Raising a lower bound a few operators at a time: 8 electrons in 7 orbitals of the molecule ONCC[SiH3] with its N–C3 bond stretched to 2.05 Å

The molecule C₂H₉NOSi (SMILES ONCC[SiH3], with its heavy atoms numbered from the left), with its N–C3 bond stretched from 1.46 to 2.05 Å. Bond lengths in Å: C3–C4 1.52; C3–H8 1.09. We keep 8 electrons in 7 atom-centred combinations of RHF/6-31G orbitals, and freeze the other 42. They are 1 = sp(N→C3), 2 = sp(C3→N), 3 = sp(C3→C4), 4 = sp(C4→C3), 5 = sp(C3→H8), 6 = s(H8), 7 = sp(N).

Let a_p and b_p remove an up and a down electron from orbital p, and E_pq = a_p†a_q + b_p†b_q. Then H = Σ h_pq E_pq + ½ Σ (pq|rs) (E_pq E_rs − δ_qr E_ps) is defined by these rounded integrals, with h_pq = h_qp and (pq|rs) = (qp|rs) = (rs|pq). Any others are set to zero. That can drop small repulsion integrals. With that and the rounding, this H is only a model of the active space. Energies are in millihartree.
h11 = −3145, h22 = −3133, h33 = −3172, h44 = −2466, h55 = −3202, h66 = −2437, h77 = −3115, h12 = −129, h13 = −21, h14 = −12, h15 = −14, h16 = −10, h17 = −241, h23 = −99, h24 = −29, h25 = −108, h26 = −33, h27 = −45, h34 = −456, h35 = −113, h36 = −82, h37 = −4, h45 = −79, h46 = −38, h47 = 1, h56 = −404, h57 = −1, h67 = −1
(11|11) = 773, (11|22) = 357, (11|33) = 282, (11|44) = 213, (11|55) = 285, (11|66) = 216, (11|77) = 615, (22|22) = 644, (22|33) = 592, (22|44) = 353, (22|55) = 599, (22|66) = 358, (22|77) = 282, (33|33) = 795, (33|44) = 485, (33|55) = 642, (33|66) = 370, (33|77) = 236, (44|44) = 787, (44|55) = 363, (44|66) = 257, (44|77) = 193, (55|55) = 803, (55|66) = 493, (55|77) = 236, (66|66) = 820, (66|77) = 194, (77|77) = 783
(12|12) = 9, (17|17) = 61, (23|23) = 59, (25|25) = 62, (34|34) = 13, (35|35) = 65, (56|56) = 14
(11|17) = 46, (11|23) = 23, (11|24) = 8, (11|25) = 25, (11|26) = 10, (11|35) = −11, (22|17) = 29, (22|23) = 26, (22|24) = 12, (22|25) = 26, (22|26) = 14, (22|27) = −11, (22|35) = −8, (22|36) = 16, (22|45) = 12, (22|56) = −14, (33|12) = −15, (33|17) = 24, (33|23) = 13, (33|25) = −22, (33|26) = 13, (33|27) = −10, (33|34) = 18, (33|35) = 25, (33|36) = 23, (33|37) = −8, (33|56) = −20, (44|17) = 16, (44|24) = −21, (44|25) = −20, (44|34) = 12, (44|35) = 21, (44|36) = 15, (44|45) = −21, (55|12) = −15, (55|17) = 22, (55|23) = −21, (55|24) = 12, (55|25) = 14, (55|27) = −11, (55|35) = 27, (55|45) = 20, (66|17) = 13, (66|23) = −20, (66|26) = −24, (66|35) = 24, (66|36) = −22, (66|45) = 13, (66|56) = 24, (77|12) = −14, (77|17) = 14, (77|23) = 20, (77|25) = 20, (77|27) = 12
(23|25) = 12, (23|35) = −9, (25|35) = −8

E₀ is the lowest energy of this finite-basis H for 8 electrons with total spin 0. ⟨H⟩ is linear in the moments γ_pq = ⟨E_pq⟩ and Γ(pq|rs) = ⟨E_pq E_rs⟩ − δ_qr γ_ps, the spin-free one- and two-electron reduced density matrices (RDMs). As H is real, we can take the state to be real, with γ_pq = γ_qp and Γ(pq|rs) = Γ(rs|pq) = Γ(qp|sr). Minimizing ⟨H⟩ over all values of the moments that meet a chosen set of necessary conditions is a semidefinite program, and gives a lower bound (the variational 2-RDM method, or bootstrap).

Our operators are the excitations E_pq, the triplet excitations M_pq = √6 b_p†a_q, the singlet pairs S_pq = b_q a_p + b_p a_q, the triplet pairs T_pq = √6 a_q a_p, the hole pairs S† and T†, and c_p = √2 a_p and c†. The square roots only clear fractions. Averaging a state over all directions of its spin leaves γ and Γ unchanged, so we always do so, for trial states too. Then γ and Γ determine the averages of our operators' products. Normal ordering gives
⟨E_pq†E_rs⟩ = δ_pr γ_qs + Γ(qp|rs)
⟨M_pq†M_rs⟩ = 3δ_pr γ_qs − Γ(qp|rs) − 2Γ(qs|rp)

The N-representability conditions that we impose are:
- Sum rules, two for the number of electrons and one for the total spin: Σ γ_pp = 8, Σ_r Γ(pq|rr) = 7γ_pq and Σ_r Γ(pr|rq) = −2γ_pq.
- Box bounds: 0 ≤ γ_pp ≤ 2, 0 ≤ Γ(pp|qq) ≤ 4, and any other γ is within ±1 and Γ within ±2.
- ⟨A†A⟩ ≥ 0 for each single operator A above.
- The square O†O has ⟨O†O⟩ ≥ 0 for every real combination O of the operators in a chosen basis, so that their moment matrix ⟨A†B⟩ is positive semidefinite. It has a block for each type of operator, and the constant 1 counts as type E. Complete blocks give the P (S, T), Q (S†, T†) and G (E, M) conditions.

This H is small enough to diagonalize, so we do that first. To make a trial state, we take the main kets of the exact lowest state, and optimize and round their amplitudes. This trial state, which we don't normalize, gives an upper bound. In its kets, pq creates the singlet pair a_p†b_q† + a_q†b_p†, and pp creates a_p†b_p†.
ψ = 50|12 34 56 77⟩ + 49|12 34 55 77⟩ + 46|11 34 55 77⟩ + 45|11 34 56 77⟩ + 45|12 33 56 77⟩ + 43|12 44 56 77⟩ + 42|11 33 56 77⟩ + 42|12 44 55 77⟩ + 41|11 33 55 77⟩ + 39|12 33 55 77⟩ + 39|12 34 66 77⟩ + 36|11 44 55 77⟩ + 35|12 33 66 77⟩ + 33|11 44 56 77⟩ + 30|11 33 66 77⟩ + 29|11 34 66 77⟩ + 29|12 44 66 77⟩ + 24|22 34 56 77⟩ + 22|22 34 55 77⟩ + 21|22 44 56 77⟩ + 20|11 44 66 77⟩ + 20|22 33 56 77⟩ + 20|22 44 55 77⟩ + 19|22 34 66 77⟩ + 17|22 33 55 77⟩ + 17|22 33 66 77⟩ + 15|22 44 66 77⟩ − 4|16 22 34 77⟩ + 3|11 26 34 77⟩ − 3|11 27 34 56⟩ − 3|11 27 34 66⟩ − 3|11 27 44 55⟩ − 3|11 27 44 56⟩ − 3|11 27 44 66⟩ + 3|13 26 45 77⟩ − 3|14 33 55 77⟩ − 3|14 33 56 77⟩ − 3|15 22 34 77⟩ − 3|15 22 44 77⟩ + 3|15 24 36 77⟩ − 3|16 22 33 77⟩ − 3|16 22 44 77⟩ − 3|16 33 55 77⟩ − 3|16 34 55 77⟩ + 2|11 25 44 77⟩ + 2|11 26 33 77⟩ + 2|11 26 44 77⟩ − 2|11 27 33 56⟩ − 2|11 27 33 66⟩ − 2|11 27 34 55⟩ + 2|11 35 46 77⟩ + 2|13 44 55 77⟩ + 2|13 44 56 77⟩ + 2|14 23 55 77⟩ + 2|14 23 66 77⟩ − 2|14 33 66 77⟩ − 2|15 22 33 77⟩ + 2|15 33 66 77⟩ + 2|16 25 33 77⟩ + 2|16 25 44 77⟩ − 2|16 44 55 77⟩ − |11 22 34 55⟩ − |11 22 34 56⟩ − |11 22 34 66⟩ − |11 22 34 77⟩ − |11 22 44 56⟩ − |11 22 56 77⟩ + |11 25 34 77⟩ − |14 22 56 77⟩ − |14 22 66 77⟩ + |15 34 66 77⟩ + |23 44 56 77⟩ − |24 33 55 77⟩ − |24 33 56 77⟩ − |26 33 55 77⟩ − |26 34 55 77⟩
Its energy is U ≈ −15465.031, and its correlation energy, counted from the determinant of its most occupied natural orbitals, is 70. The orbitals hold 1.18, 0.82, 1.03, 0.97, 1.11, 0.89 and 2.00 electrons. By the gap we mean U minus the lower bound, and by a gain or loss a rise or fall of the lower bound. We also solve with complete blocks beforehand, and use that bound and E₀ to judge our progress and decide when to stop.

We start from 98 operators, and add 9 by a quick search that, after each solve, takes the candidate with the highest estimated gain per operator. That gives this basis:
Complete blocks: S, S†, T, T†
Block E: E22, E33, E34, E43, E44, E55, E56, E65, E66
The bound is then −15502.9.

At each step we look for single operators or small groups that would rule out the current minimizer, and shortlist them, mainly by cheap estimates that use ψ. We try each candidate by solving again, and keep the one that raises the bound most per operator. Those that we show or work through are picked afterwards: the winner, and a sample that favours large gains and violations. Choices are made before rounding, and ties or very near ties are broken arbitrarily. Gains, losses and computed bounds follow from the rounded gaps, so a very small gain or loss shows as zero. Moments, matrix entries, weights and other diagnostics are each rounded from unrounded values, so they can disagree in the last digits, or show as zero when small. Numbers are computed in floating point unless they are called proved. Proved bounds are rounded outwards, and the windows between them come from the printed numbers, as do percentages. By the minimizer we mean the optimal moments, taken near their analytic centre if they aren't unique.

The dual solution is a certificate: it writes ⟨H⟩ as the bound plus nonnegative terms, such as weighted squares. A term's slack is its value in ψ, so the slacks add up to the gap and show where the bound, or ψ, falls short. In a tight certificate, an operator's square can therefore have a large weight only if the operator nearly annihilates ψ. A certificate's split into squares isn't unique, so squares that we quote in different places can come from different splits.

Step 1. The gap is 37.9. We try 30 candidates.
Terms with most slack, taking at most one from each block: the square of T25 − 0.94 T23 − 0.78 T26 + 0.61 T24 + … with weight 7.6 has 3.1; the square of E44 + 0.97 E66 − 0.79 E55 − 0.79 E33 + … with weight 74 has 3.0.
The off-diagonal moments that lower the minimizer's energy most, relative to ψ, are γ17 = 0.061 (0.038 in ψ; coefficient −482 in ⟨H⟩, counting every term with this moment), Γ(35|53) = −0.67 (−0.59 in ψ; coefficient 65 in ⟨H⟩) and Γ(17|33) = −0.05 (0.03 in ψ; coefficient 48 in ⟨H⟩).
As a check, we then solve for each operator not yet in block E, with these gains: the constant → 0.2; E11 → 0.1; E12 → 0.0; E13 → 1.0; E14 → 0.8; E15 → 1.0; E16 → 0.7; E17 → 5.3; E21 → 2.9; E23 → 1.3; E24 → 1.4; E25 → 1.5; E26 → 1.4; E27 → 4.3; E31 → 0.2; E32 → 0.0; E35 → 0.5; E36 → 0.1; E37 → 0.0; E41 → 0.1; E42 → 0.1; E45 → 0.1; E46 → 0.3; E47 → 0.1; E51 → 0.2; E52 → 0.0; E53 → 0.7; E54 → 0.3; E57 → 0.0; E61 → 0.1; E62 → 0.1; E63 → 0.2; E64 → 0.3; E67 → 0.0; E71 → 4.3; E72 → 1.7; E73 → 0.1; E74 → 0.0; E75 → 0.1; E76 → 0.0; E77 → 1.4.
The best of these is also the best of our candidates. We keep E17, which moves an electron from sp(N) to sp(N→C3).

In tables, O combines the new operators, and perhaps some already in the basis, so that its square has a negative average at the minimizer.

Step 2. The gap is 32.6. We try 30 candidates, and show 7.
The minimizer has Γ(11|22) = 0.723 (0.68 in ψ), γ11 = 1.187, Γ(11|11) = 0.514, Γ(11|12) = 0.583 and Γ(12|21) = 0.650. For O = M21 + 0.9 M11,
⟨O†O⟩ = [3γ11 − 2Γ(11|22) − Γ(12|21)] + 0.81[3γ11 − 3Γ(11|11)] − 5.4Γ(11|12) = 1.465 + 1.635 − 3.148 = −0.048, against 0.039 in ψ.
Adding M11 and M21 gains 0.2.
Other candidates:
add | O | ⟨O†O⟩ | in ψ | gain
E14 | E55 − E66 − 0.9 E56 + 0.6 E65 − 0.5 E14 | −0.064 | 0.13 | 1.0
E15 | E33 − E44 − 0.8 E34 + 0.7 E43 − 0.4 E15 | −0.059 | 0.10 | 1.3
E21 | E22 − 0.7 E44 − 0.7 E66 − 0.5 E21 + 0.5 E43 + 0.4 E65 | −0.068 | 0.092 | 2.4
E23 | E55 − E66 − 0.9 E56 + 0.7 E65 + 0.5 E23 | −0.10 | 0.16 | 1.6
E25, E36, E46 | E46 + 0.8 E36 − 0.6 E44 + 0.4 E25 + 0.4 E43 + 0.2 E22 | −0.090 | 0.15 | 3.1
E26 | E33 − E44 − 0.8 E34 + 0.7 E43 + 0.4 E26 | −0.069 | 0.11 | 1.6
We keep E21, which moves an electron from sp(N→C3) to sp(C3→N). The operator E21 − 1.2 E22 takes an electron from the antibonding combination of sp(N→C3) and sp(C3→N), φ1 − 1.2φ2 (where φ_p is orbital p), which holds only 0.09 electrons. So its square averages to only 0.34 in ψ, against 1.8 for E21 alone.

Step 3. The gap is 30.2. We try 31 candidates, and show 6.
Slack in each block or other part of the certificate, leaving out any that rounds to zero: E 3.0, S 8.0, S† 9.8, T 3.6, T† 5.8.
The minimizer has Γ(23|32) = −0.51 (−0.44 in ψ; coefficient 59 in ⟨H⟩) and Γ(24|66) = 0.10 (−0.01 in ψ; coefficient 0 in ⟨H⟩). For A = E32, B = E42, C = E66 and D = E55,
⟨A†A⟩ = γ22 + Γ(23|32) = 0.318
⟨A†B⟩ = Γ(23|42) = −0.3855, ⟨B†B⟩ = γ22 + Γ(24|42) = 0.506
⟨A†C⟩ = Γ(23|66) = 0.077, ⟨B†C⟩ = Γ(24|66) = 0.102, ⟨C†C⟩ = γ66 + Γ(66|66) = 1.16
⟨A†D⟩ = Γ(23|55) = 0.005, ⟨B†D⟩ = Γ(24|55) = −0.102, ⟨C†D⟩ = Γ(55|66) = 0.62, ⟨D†D⟩ = γ55 + Γ(55|55) = 1.61
So O = A + 0.8B − 0.2C + 0.1D has ⟨O†O⟩ = −0.016, against 0.057 in ψ.
Adding E32 and E42 gains 1.1, and separately they gain 0.1 and 0.3.
Other candidates:
add | O | ⟨O†O⟩ | in ψ | gain
E23 | E55 − E66 − 0.9 E56 + 0.6 E65 + 0.4 E23 | −0.084 | 0.13 | 1.3
E24 | E55 − E66 − 0.9 E56 + 0.7 E65 + 0.4 E24 | −0.10 | 0.11 | 1.6
E25 | E33 − E44 − 0.8 E34 + 0.7 E43 + 0.4 E25 | −0.087 | 0.12 | 1.3
E77 | E33 − 0.7 E77 + 0.45 E55 + 0.44 E43 − 0.3 E34 − 0.3 E56 | −0.0064 | 0.014 | 0.1
M12, M22 | M12 + 0.5 M22 | −0.032 | 0.013 | 0.3
We keep E24, which moves an electron from sp(C4→C3) to sp(C3→N).

Step 4. The gap is 28.63. We try 30 candidates, and show 4.
The minimizer has Γ(11|22) = 0.709 (0.675 in ψ), Γ(11|12) = 0.586 (0.579 in ψ; coefficient 0 in ⟨H⟩), γ11 = 1.188, Γ(11|11) = 0.520 and Γ(12|21) = 0.653. For O = M21 + 0.9 M11,
⟨O†O⟩ = [3γ11 − 2Γ(11|22) − Γ(12|21)] + 0.81[3γ11 − 3Γ(11|11)] − 5.4Γ(11|12) = 1.493 + 1.623 − 3.164 = −0.048, against 0.039 in ψ.
Adding M11 and M21 gains 0.26.
Other candidates:
add | O | ⟨O†O⟩ | in ψ | gain
E25 | E33 − E44 − 0.8 E34 + 0.7 E43 + 0.5 E25 | −0.15 | 0.18 | 1.96
E26 | E33 − E44 − 0.8 E34 + 0.7 E43 + 0.5 E26 | −0.15 | 0.16 | 2.36
E32 | E66 − 0.8 E55 + 0.8 E56 − 0.63 E65 − 0.2 E22 + 0.2 E32 | −0.0056 | 0.025 | 0.12
We keep E26, which moves an electron from s(H8) to sp(C3→N).

Step 5. The gap is 26.27. We try 31 candidates, and show 4.
Terms with most slack: the square of S25 − 0.89 S26 + 0.79 S23 − 0.67 S35 + … with weight 22 has 2.3; the square of S25† + 0.88 S23† + 0.78 S26† + 0.73 S24† + … with weight 35 has 1.9; the square of E66 + 0.87 E44 − 0.8 E55 + 0.8 E56 + … with weight 84 has 1.9.
Off the diagonal, the energy is lowered most by Γ(35|53) = −0.68 (−0.59 in ψ; coefficient 65 in ⟨H⟩), γ17 = 0.046 (0.038 in ψ; coefficient −482 in ⟨H⟩), Γ(25|52) = −0.53 (−0.48 in ψ; coefficient 62 in ⟨H⟩) and γ23 = 0.038 (0.021 in ψ; coefficient −198 in ⟨H⟩).
Gains from some candidates: E11, E12 and E53 → 2.61; E27 → 0.08; E62 → 0.07; M12 and M22 → 0.32.
A larger group can help where its members can't. So when progress is slow, we may also add many of a block's operators at once, and repeatedly drop those that the certificate needs least. Of the groups along the way that are small enough for one step (never over 14) and keep over 15% of the gain that the pruning starts with, we take the one that gains most per operator. Blocks that are hardly violated or lack fewer than four operators are left out. A dash means that the operators added gain too little to be worth pruning, or that pruning left no such group.
block | lowest eigenvalue if complete | missing operators | gain from all | group left by pruning | its gain | per operator
E | −0.15 | 37 | 9.65 | 1, E12 | 2.00 | 1.00
M | −0.25 | 49 | 9.26 | M12, M21, M22, M43, M44, M55, M65, M72 | 5.12 | 0.64
We keep the constant and E12.

Step 6. The gap is 24.27. We try 30 candidates, and show 8.
The minimizer has Γ(35|53) = −0.67 (−0.59 in ψ; coefficient 65 in ⟨H⟩) and Γ(22|35) = 0.09 (0.00 in ψ; coefficient −16 in ⟨H⟩). For A = E35, B = E36, C = E22 and D = 1,
⟨A†A⟩ = γ55 + Γ(35|53) = 0.439
⟨A†B⟩ = γ56 + Γ(35|63) = 0.470, ⟨B†B⟩ = γ66 + Γ(36|63) = 0.520
⟨A†C⟩ = Γ(22|35) = 0.090, ⟨B†C⟩ = Γ(22|36) = −0.055, ⟨C†C⟩ = γ22 + Γ(22|22) = 0.98
⟨A†D⟩ = γ35 = −0.005, ⟨B†D⟩ = γ36 = 0.003, ⟨C†D⟩ = γ22 = 0.83, ⟨D†D⟩ = 1
So O = A − 0.9B − 0.4C + 0.4D has ⟨O†O⟩ = −0.052, against 0.087 in ψ.
Adding E35 and E36 gains 1.88, and separately they gain 0.50 and 0.08.
Other candidates:
add | O | ⟨O†O⟩ | in ψ | gain
E11 | E22 − 0.87 E11 + 0.84 E12 − 0.42 E21 − 0.1 E43 − 0.08 E65 | −0.0037 | 0.0094 | 0.34
E25 | E25 − E26 + 0.2 E24 − 0.06 E34 | −0.010 | 0.056 | 0.16
E32 | E55 − E66 − 0.9 E56 + 0.73 E65 − 0.3 E32 − 0.1 E12 | −0.019 | 0.040 | 0.18
E41 | E55 − 0.95 E66 − 0.9 E56 + 0.7 E65 + 0.2 E41 − 0.1 E12 | −0.015 | 0.029 | 0.13
E53 | E22 + 0.4 E12 − 0.3 E21 − 0.3 E53 − 0.9 | −0.027 | 0.049 | 1.06
E54 | E22 − 0.63 E33 + 0.56 E12 − 0.5 E43 − 0.2 E21 − 0.2 E54 | −0.0064 | 0.038 | 0.52
E72 | E72 − 0.55 E55 + 0.5 E66 + 0.43 E56 − 0.36 E65 + 0.14 E12 | −0.0048 | 0.0077 | 0.36
We keep E53, which moves an electron from sp(C3→C4) to sp(C3→H8).

Step 7. The gap is 23.21. We try 48 candidates, and show 4.
Gains from some candidates: E11 → 0.30; E54 → 0.67; M21, M34 and M44 → 0.32; M34, M44 and M56 → 0.45.
We again try pruning whole blocks.
block | lowest eigenvalue if complete | missing operators | gain from all | group left by pruning | its gain | per operator
E | −0.070 | 34 | 6.59 | E11, E54 | 1.01 | 0.51
M | −0.27 | 49 | 7.88 | M21, M34, M44, M56, M66 | 3.31 | 0.66
We keep E54, which moves an electron from sp(C4→C3) to sp(C3→H8).

Step 8. The gap is 22.54. We try 45 candidates, and show 6.
Gains from some candidates: E11 and E63 → 0.86; E14 → 0.06; E36 → 0.18; E63 → 0.51; M21, M55 and M56 → 0.26; M34, M44 and M56 → 0.43.
We again try pruning whole blocks.
block | lowest eigenvalue if complete | missing operators | gain from all | group left by pruning | its gain | per operator
E | −0.052 | 33 | 5.92 | E11, E36, E45, E46 | 1.35 | 0.34
M | −0.26 | 49 | 7.44 | M21, M33, M34, M55, M56 | 2.70 | 0.54
We keep M21, M33, M34, M55 and M56.

Step 9. The gap is 19.84. We try 31 candidates, and show 12.
(a) The minimizer has Γ(34|34) = 0.392 (0.410 in ψ; coefficient 13 in ⟨H⟩) and Γ(33|44) = 0.604 (0.586 in ψ). For A = M33, B = M43, C = M34 and D = M21,
⟨A†A⟩ = 3γ33 − 3Γ(33|33) = 1.8021
⟨A†B⟩ = −3Γ(33|34) = −1.5254, ⟨B†B⟩ = 3γ33 − 2Γ(33|44) − Γ(34|43) = 1.298
⟨A†C⟩ = 3γ34 − 3Γ(33|34) = 1.388, ⟨B†C⟩ = −3Γ(34|34) = −1.177, ⟨C†C⟩ = 3γ44 − 2Γ(33|44) − Γ(34|43) = 1.091
⟨A†D⟩ = −Γ(12|33) − 2Γ(13|32) = 0.025, ⟨B†D⟩ = −Γ(12|43) − 2Γ(13|42) = 0.125, ⟨C†D⟩ = −Γ(12|34) − 2Γ(14|32) = −0.14, ⟨D†D⟩ = 3γ11 − 2Γ(11|22) − Γ(12|21) = 1.51
So O = A + 0.8B − 0.4C − 0.1D has ⟨O†O⟩ = −0.011, against 0.015 in ψ.
Adding M43 gains 0.34.
(b) The minimizer has Γ(35|53) = −0.620 (−0.590 in ψ; coefficient 65 in ⟨H⟩), Γ(46|64) = −0.474 (−0.444 in ψ; coefficient 0 in ⟨H⟩), γ33 = 1.035, γ44 = 0.966 and Γ(35|64) = −0.465. For O = E53 + 0.9 E64,
⟨O†O⟩ = [γ33 + Γ(35|53)] + 0.81[γ44 + Γ(46|64)] + 1.8Γ(35|64) = 0.415 + 0.399 − 0.837 = −0.023, against 0.013 in ψ.
Adding E64 gains 0.73.
Gains from other candidates: E11 → 0.29; E27 → 0.30; E51 → 0.17; E71 → 0.43; E72 → 0.42; M11, M22 and M71 → 1.05; M12 and M22 → 0.87; M22 → 0.51; M44 → 0.18; M66 → 0.10.
We keep E64, which moves an electron from sp(C4→C3) to s(H8). To see why E53 and E64 go together, note that E53|12 33 56 77⟩ = −E64|12 34 55 77⟩. These kets have amplitudes 45 and 49 in ψ, so they cancel in E53 + 0.92 E64. Its square averages to 0.013 in ψ, against 0.44 for E53 alone. The new certificate has E64 in the square of E53 + E44 + 0.69 E64 − 2.22 + …, with weight 44.

Step 10. The gap is 19.11. We try 44 candidates, and show 9.
Slack by part: E 2.7, M 1.2, S 4.3, S† 6.1, T 1.7, T† 3.1.
Terms with most slack: the square of S56† + 0.78 S34† + 0.73 S55† + 0.67 S77† + … with weight 29 has 1.5; the square of E55 + 0.92 E33 + 0.66 E22 − 1.9 + … with weight 126 has 1.5.
(a) The minimizer has Γ(46|64) = −0.464 (−0.444 in ψ; coefficient 0 in ⟨H⟩) and Γ(25|63) = −0.07 (−0.01 in ψ; coefficient 0 in ⟨H⟩). For A = E64, B = E54, C = E63 and D = E52,
⟨A†A⟩ = γ44 + Γ(46|64) = 0.503
⟨A†B⟩ = Γ(45|64) = −0.470, ⟨B†B⟩ = γ44 + Γ(45|54) = 0.462
⟨A†C⟩ = γ34 + Γ(36|64) = 0.541, ⟨B†C⟩ = Γ(36|54) = −0.476, ⟨C†C⟩ = γ33 + Γ(36|63) = 0.608
⟨A†D⟩ = Γ(25|64) = 0.012, ⟨B†D⟩ = γ24 + Γ(25|54) = 0.053, ⟨C†D⟩ = Γ(25|63) = −0.067, ⟨D†D⟩ = γ22 + Γ(25|52) = 0.29
So O = A + 0.5B − 0.5C − 0.2D has ⟨O†O⟩ = −0.020, against 0.014 in ψ.
Adding E52 and E63 gains 1.07, and separately they gain 0.45 and 0.47.
(b) The minimizer has Γ(11|27) = −0.046 (−0.062 in ψ; coefficient 0 in ⟨H⟩) and Γ(11|17) = 0.048 (0.038 in ψ; coefficient 92 in ⟨H⟩). For A = M71, B = M11 and C = M21,
⟨A†A⟩ = 3γ11 − 2Γ(11|77) − Γ(17|71) = 0.028
⟨A†B⟩ = −3Γ(11|17) = −0.143, ⟨B†B⟩ = 3γ11 − 3Γ(11|11) = 2.017
⟨A†C⟩ = −2Γ(11|27) − Γ(12|71) = 0.073, ⟨B†C⟩ = −3Γ(11|12) = −1.726, ⟨C†C⟩ = 3γ11 − 2Γ(11|22) − Γ(12|21) = 1.510
So O = A + 0.7B + 0.7C has ⟨O†O⟩ = −0.033, against 0.017 in ψ.
Adding M11 and M71 gains 0.58, and separately they gain 0.17 and 0.16.
Gains from other candidates: E32 → 0.38; E52 → 0.45; E52, E61 and E63 → 1.25; E63 → 0.47; M11 and M12 → 0.42; M12 and M22 → 0.54; M22 → 0.25.
We keep E52 and E63. The operator E63 − E64 takes an electron from the antibonding combination of sp(C3→C4) and sp(C4→C3), φ3 − φ4, which holds only 0.020 electrons. So its square averages to only 0.025 in ψ, against 0.59 for E63 alone. The new certificate has E63 in the square of E33 − 0.94 E66 + 0.74 E22 − 0.59 E64 + 0.34 E63 − 1.56 + …, with weight 37, and its cross terms with E63 supply 19 of the coefficient 32 of Γ(22|36) in ⟨H⟩.

Step 11. The gap is 18.04. We try 34 candidates, and show 11.
(a) The minimizer has Γ(17|22) = 0.051 (0.038 in ψ; coefficient 58 in ⟨H⟩) and Γ(11|22) = 0.694 (0.675 in ψ). For A = M12, B = M72 and C = M22,
⟨A†A⟩ = 3γ22 − 2Γ(11|22) − Γ(12|21) = 0.437
⟨A†B⟩ = −Γ(12|27) − 2Γ(17|22) = −0.018, ⟨B†B⟩ = 3γ22 − 2Γ(22|77) − Γ(27|72) = 0.019
⟨A†C⟩ = −3Γ(12|22) = −0.926, ⟨B†C⟩ = −3Γ(22|27) = −0.036, ⟨C†C⟩ = 3γ22 − 3Γ(22|22) = 2.02
So O = A + B + 0.5C has ⟨O†O⟩ = −0.037, against 0.011 in ψ.
Adding M12, M22 and M72 gains 1.00, and separately they gain 0.18, 0.19 and 0.01.
(b) The minimizer has Γ(25|52) = −0.53 (−0.48 in ψ; coefficient 62 in ⟨H⟩) and Γ(25|44) = 0.076 (0.050 in ψ; coefficient −40 in ⟨H⟩). For A = E52, B = E62, C = E44 and D = E43,
⟨A†A⟩ = γ22 + Γ(25|52) = 0.2980
⟨A†B⟩ = Γ(25|62) = −0.3962, ⟨B†B⟩ = γ22 + Γ(26|62) = 0.536
⟨A†C⟩ = Γ(25|44) = 0.0758, ⟨B†C⟩ = Γ(26|44) = 0.032, ⟨C†C⟩ = γ44 + Γ(44|44) = 1.333
⟨A†D⟩ = Γ(25|43) = 0.0774, ⟨B†D⟩ = Γ(26|43) = 0.009, ⟨C†D⟩ = γ34 + Γ(34|44) = 1.439, ⟨D†D⟩ = γ33 + Γ(34|43) = 1.632
So O = A + 0.7B − 0.4C + 0.3D has ⟨O†O⟩ = −0.0076, against 0.027 in ψ.
Adding E62 gains 0.51.
Gains from other candidates: E25 → 0.13; E27 → 0.31; E35 → 0.13; E61 → 0.18; M11 → 0.13; M11 and M12 → 0.39; M12 and M22 → 0.51; M12, M43 and M65 → 0.95; M32 → 0.10.
We keep E62, which moves an electron from sp(C3→N) to s(H8). The operator E62 + 1.1 E52 puts an electron into the bonding combination of s(H8) and sp(C3→H8), φ6 + 1.1φ5, which already holds 1.98 electrons. So its square averages to only 0.026 in ψ, against 0.48 for E62 alone. The new certificate has E62 in the square of E52 − 0.96 E66 + 0.72 E62 + 2.48 + …, with weight 24, and its cross terms with E62 supply −33 of the coefficient −48 of Γ(26|66) in ⟨H⟩.

Step 12. The gap is 17.53. We try 42 candidates, and show 6.
Off the diagonal, the energy is lowered most by γ17 = 0.047 (0.038 in ψ; coefficient −482 in ⟨H⟩), γ23 = 0.041 (0.021 in ψ; coefficient −198 in ⟨H⟩), Γ(23|32) = −0.50 (−0.44 in ψ; coefficient 59 in ⟨H⟩) and Γ(25|52) = −0.53 (−0.48 in ψ; coefficient 62 in ⟨H⟩).
add | O | ⟨O†O⟩ | in ψ | gain
E23 | E66 − 0.7 E23 + 0.6 E24 + 0.44 E56 − 0.4 E65 − 0.9 | −0.010 | 0.018 | 0.45
M11, M12 | M12 − 0.8 M34 + 0.6 M33 − 0.4 M11 | −0.049 | 0.030 | 0.39
M12, M22 | M12 − 0.7 M34 + 0.5 M33 + 0.4 M22 − 0.1 M56 | −0.060 | 0.025 | 0.43
M12, M22, M72 | M12 + 0.8 M72 + 0.5 M22 − 0.1 M56 | −0.049 | 0.015 | 0.97
M42 | M34 + 0.9 M56 − 0.74 M33 − 0.6 M55 + 0.16 M21 − 0.1 M42 | −0.0050 | 0.039 | 0.11
M44 | M34 + 0.9 M56 + 0.7 M44 − 0.6 M55 + 0.2 M21 | −0.026 | 0.060 | 0.23
We keep E23, which moves an electron from sp(C3→C4) to sp(C3→N). The operator E23 − E24 takes an electron from the antibonding combination of sp(C3→C4) and sp(C4→C3), φ3 − φ4, which holds only 0.020 electrons. So its square averages to only 0.026 in ψ, against 0.59 for E23 alone.

Step 13. The gap is 17.08. We try 42 candidates, and show 4.
Gains from some candidates: E27 → 0.30; E72 → 0.32; M12 and M22 → 0.41; M12, M22 and M72 → 0.92.
We again try pruning whole blocks.
block | lowest eigenvalue if complete | missing operators | gain from all | group left by pruning | its gain | per operator
E | −0.037 | 28 | 4.89 | E11, E32, E35, E36, E42, E45, E46 | 2.22 | 0.32
M | −0.090 | 44 | 3.65 | M12, M43, M65 | 0.90 | 0.30
We keep E11, E32, E35, E36, E42, E45 and E46.

Step 14. The gap is 14.86. We try 30 candidates, and show 12.
(a) The minimizer has Γ(56|56) = 0.381 (0.399 in ψ; coefficient 14 in ⟨H⟩) and Γ(55|66) = 0.597 (0.580 in ψ). For A = M55, B = M65, C = M56 and D = M21,
⟨A†A⟩ = 3γ55 − 3Γ(55|55) = 1.778
⟨A†B⟩ = −3Γ(55|56) = −1.6569, ⟨B†B⟩ = 3γ55 − 2Γ(55|66) − Γ(56|65) = 1.543
⟨A†C⟩ = 3γ56 − 3Γ(55|56) = 1.239, ⟨B†C⟩ = −3Γ(56|56) = −1.144, ⟨C†C⟩ = 3γ66 − 2Γ(55|66) − Γ(56|65) = 0.878
⟨A†D⟩ = −Γ(12|55) − 2Γ(15|52) = 0.018, ⟨B†D⟩ = −Γ(12|65) − 2Γ(15|62) = 0.100, ⟨C†D⟩ = −Γ(12|56) − 2Γ(16|52) = −0.11, ⟨D†D⟩ = 3γ11 − 2Γ(11|22) − Γ(12|21) = 1.52
So O = A + 0.7B − 0.5C − 0.1D has ⟨O†O⟩ = −0.018, against 0.016 in ψ.
Adding M65 gains 0.62.
(b) The minimizer has Γ(33|44) = 0.600 (0.586 in ψ) and Γ(13|42) = −0.47 (−0.44 in ψ; coefficient 0 in ⟨H⟩). For A = M43, B = M33 and C = M21,
⟨A†A⟩ = 3γ33 − 2Γ(33|44) − Γ(34|43) = 1.3072
⟨A†B⟩ = −3Γ(33|34) = −1.5273, ⟨B†B⟩ = 3γ33 − 3Γ(33|33) = 1.785
⟨A†C⟩ = −Γ(12|43) − 2Γ(13|42) = 0.099, ⟨B†C⟩ = −Γ(12|33) − 2Γ(13|32) = 0.014, ⟨C†C⟩ = 3γ11 − 2Γ(11|22) − Γ(12|21) = 1.52
So O = A + 0.85B − 0.1C has ⟨O†O⟩ = −0.0065, against 0.022 in ψ.
Adding M43 gains 0.59.
Gains from other candidates: E14 → 0.22; E31 → 0.09; E41 → 0.09; E71 → 0.39; E76 → 0.04; M11 → 0.07; M11 and M12 → 0.41; M12 → 0.15; M12, M43 and M65 → 1.69; M41 → 0.05.
We keep M65, which moves an electron from sp(C3→H8) to s(H8) and flips its spin. The operator M65 + 1.1 M55 puts an electron into the bonding combination of s(H8) and sp(C3→H8), φ6 + 1.1φ5, which already holds 1.98 electrons. So its square averages to only 0.057 in ψ, against 1.6 for M65 alone. The new certificate has M65 in the square of M55 − 0.65 M56 + 0.6 M65 + 0.35 M33 + …, with weight 41, and its cross terms with M65 supply −17 of the coefficient −40 of Γ(33|56) in ⟨H⟩.

Step 15. The gap is 14.24. We try 30 candidates, and show 7.
Slack by part: E 3.3, M 0.9, S 2.8, S† 4.3, T 0.9, T† 2.0.
Terms with most slack: the square of S23† + 0.76 S24† + 0.57 S77† + 0.54 S55† + … with weight 24 has 1.3; the square of E66 − 0.83 E33 − 0.8 E55 + 0.76 E56 + … with weight 73 has 1.2; the square of S25 − 0.6 S26 + 0.47 S23 − 0.36 S24 + … with weight 36 has 0.9.
(a) The minimizer has Γ(17|66) = 0.057 (0.039 in ψ; coefficient 26 in ⟨H⟩). For A = E71, B = E66 and C = E65,
⟨A†A⟩ = γ11 + Γ(17|71) = 0.0076
⟨A†B⟩ = Γ(17|66) = 0.0569, ⟨B†B⟩ = γ66 + Γ(66|66) = 1.180
⟨A†C⟩ = Γ(17|65) = 0.0396, ⟨B†C⟩ = γ56 + Γ(56|66) = 1.380, ⟨C†C⟩ = γ55 + Γ(56|65) = 1.701
So O = A − 0.4B + 0.3C has ⟨O†O⟩ = −0.0035, against 0.0062 in ψ.
Adding E71 gains 0.41.
(b) The minimizer has Γ(33|44) = 0.601 (0.586 in ψ) and Γ(35|54) = −0.536 (−0.545 in ψ; coefficient 0 in ⟨H⟩). For A = M43, B = M33, C = M65 and D = M55,
⟨A†A⟩ = 3γ33 − 2Γ(33|44) − Γ(34|43) = 1.303
⟨A†B⟩ = −3Γ(33|34) = −1.526, ⟨B†B⟩ = 3γ33 − 3Γ(33|33) = 1.789
⟨A†C⟩ = −Γ(34|65) − 2Γ(35|64) = −0.057, ⟨B†C⟩ = −Γ(33|56) − 2Γ(35|63) = −0.016, ⟨C†C⟩ = 3γ55 − 2Γ(55|66) − Γ(56|65) = 1.554
⟨A†D⟩ = −Γ(34|55) − 2Γ(35|54) = −0.014, ⟨B†D⟩ = −Γ(33|55) − 2Γ(35|53) = 0.074, ⟨C†D⟩ = −3Γ(55|56) = −1.656, ⟨D†D⟩ = 3γ55 − 3Γ(55|55) = 1.778
So O = A + 0.8B + 0.8C + 0.7D has ⟨O†O⟩ = −0.031, against 0.029 in ψ.
Adding M43 gains 0.72.
Gains from other candidates: E15 → 0.11; E72 → 0.40; M11, M31 and M71 → 0.65; M12 → 0.26; M71 → 0.16.
We keep M43, which moves an electron from sp(C3→C4) to sp(C4→C3) and flips its spin. Note that M43|12 33 56 77⟩ = −M33|12 34 56 77⟩. These kets have amplitudes 45 and 50 in ψ, so they cancel in M43 + 0.9 M33. Its square averages to 0.015 in ψ, against 1.3 for M43 alone. The new certificate has M43 in the square of M33 + 0.63 M43 − 0.61 M34 + 0.37 M55 + …, with weight 46.

Steps 16 and 17, showing only what we keep:
step | gap | add | O | ⟨O†O⟩ | in ψ | gain
16 | 13.52 | E71 | E71 − 0.5 E66 + 0.3 E33 + 0.3 E65 − 0.2 E34 | −0.0054 | 0.010 | 0.40
17 | 13.12 | M12 | M12 + M65 + 0.9 M55 + 0.5 M21 | −0.068 | 0.041 | 0.33

At steps 10 and 17 we also tried adding many operators at once and pruning them, but got no better small group. With 29 operators added, the bound is −15477.82 and the gap is 12.79. We stop here to keep the program small.

Gains from completing one block: E → 3.57; M → 1.86.
Completing every block, which gives all of P, Q and G, would leave a gap of 7.54. Adding the T1 and T2 conditions as well, ⟨O†O + OO†⟩ ≥ 0 for every cubic O, would leave 2.958.

The sum-of-squares certificate for the conditions that we chose, rounded to rational numbers and verified in exact arithmetic, proves E₀ ≥ −15477.83. These are some of its main squares:
weight | operator | slack
382 | E66 + 0.35 E56 + 0.31 E44 − 1.99 + … | 0.5
345 | E44 + 0.35 E34 − 0.34 E43 − 1.52 + … | 0.4
262 | E33 + 0.57 E55 + 0.39 E43 − 1.69 + … | 0.7
166 | E55 − 0.44 E56 + 0.36 E65 − 1.09 + … | 0.5
42 | M33 + 0.63 M43 − 0.61 M34 + 0.39 M55 + … | 0.4
35 | M55 − 0.63 M56 + 0.6 M65 + 0.07 M12 + … | 0.4

With the trial state, we have proved −15477.83 ≤ E₀ ≤ −15465.03, a window of 12.80, or 18% of ψ's correlation energy. Our earlier diagonalization gave E₀ ≈ −15467.92, so the lower bound is off by 9.91 and the upper by 2.89.